Gap of a frustration-free condensate with 3 modes

N bosons with annihilators a, b, c have the Hamiltonian H/N, where H = 3B₁†B₁ + B₂†B₂ + 3B₃†B₃ + B₄†B₄ and
B₁ = a² − ab
B₂ = a² − ac
B₃ = ab − b²
B₄ = b² − bc
Bound the least nonzero level Δ as N → ∞.

All bounds are rounded outwards (lower ones down, upper ones up). The percentage width comes from the printed bounds.

H is a sum of positive terms hᵢⱼ, one for each pair of particles. On monomials in the creation operators it acts by differentiation, and is an integer matrix. Two particles: H = [[8,−3,−1,0,0], [−6,6,0,−6,0], [−2,0,1,0,0], [0,−3,0,8,−1], [0,0,0,−2,1]] on a²,ab,ac,b²,bc; and H = 0 on any other pair. So a pair term has norm at most 13.179.

Upper bounds. A condensate φ on which every B vanishes has zero energy. Move one boson to an eigenvector of the weighted sum of ∇B∇Bᵀ/|φ|². That state is an eigenstate of H/N up to an error of order 1/√N, so each nonzero eigenvalue x is at least Δ. For example, by amplitudes a:b:c,
0:0:1 has [[1,0,0], [0,1,0], [0,0,0]], x(x − 1)² = 0, so Δ ≤ 1.
1:1:1 has [[7,−6,−1], [−6,7,−1], [−1,−1,2]]/3, x(x − 1)(3x − 13) = 0, so Δ ≤ 1.

Lower bounds. H² sums products of pair terms that coincide (≥ 0), share one particle (T) or are disjoint (R ≥ 0). If T + tR ≥ κH for n particles and some fixed t, averaging over the n-subsets of N particles gives T + tR(n − 3)/(N − 3) ≥ κH(N − 2)/(n − 2). For large N the left side is at most H², so Δ ≥ κ/(n − 2). For n = 3, κ is the least generalized eigenvalue away from the zero mode. On the class of connected states on which H acts:
a³,a²b,a²c,ab²,abc,ac²,b³,b²c,bc²: H = [[24,−6,−2,0,0,0,0,0,0], [−18,20,0,−12,−1,0,0,0,0], [−6,0,10,0,−3,−2,0,0,0], [0,−12,0,20,−1,0,−18,0,0], [0,−2,−6,−2,8,0,0,−6,0], [0,0,−2,0,0,2,0,0,0], [0,0,0,−6,0,0,24,−2,0], [0,0,0,0,−3,0,−6,10,−2], [0,0,0,0,0,0,0,−2,2]], T = [[444,−180,−50,54,12,4,0,0,0], [−540,426,30,−310,−13,0,162,6,0], [−150,30,44,6,−12,−6,0,0,0], [162,−310,6,426,−13,0,−540,30,0], [72,−26,−24,−26,26,0,72,−24,0], [12,0,−6,0,0,2,0,0,0], [0,54,0,−180,12,0,444,−50,4], [0,6,0,30,−12,0,−150,44,−6], [0,0,0,0,0,0,12,−6,2]], (8κ⁴ − 203κ³ + 1013κ² − 1493κ + 219)(68κ⁴ − 2641κ³ + 24419κ² − 48727κ + 22449) = 0, κ = 0.1644
So Δ ≥ 0.164.

Lower bounds on Δ as n grows. Knabe's version uses only the n-particle gap ε and the pair term's norm, and the other columns are κ/(n − 2):
n | largest matrix | gap ε of H ≥ | Knabe (ε − 13.179)/(n − 2) | t = 0 | t = 1 | t = 100 | seconds
3 | 9 | 1.492 | none | 0.164 | 0.164 | 0.164 | 0.02
4 | 14 | 2.295 | none | 0.169 | 0.222 | 0.476 | 0.02
5 | 20 | 2.926 | none | 0.174 | 0.279 | 0.657 | 0.02
7 | 35 | 4.146 | none | 0.182 | 0.388 | 0.865 | 0.02
10 | 65 | 6.623 | none | 0.192 | 0.537 | 0.968 | 0.04
15 | 135 | 11.83 | none | 0.204 | 0.723 | 0.9948 | 0.1
25 | 350 | 22.1 | 0.387 | 0.220 | 0.858 | 0.9980 | 0.9

So 0.9980 ≤ Δ ≤ 1, a width of 0.20% of the upper bound. A worst state (uncertified) at n = 25, t = 100 has mean composition 5:5:90%, against 0:0:100% for the nearest tied best condensate above.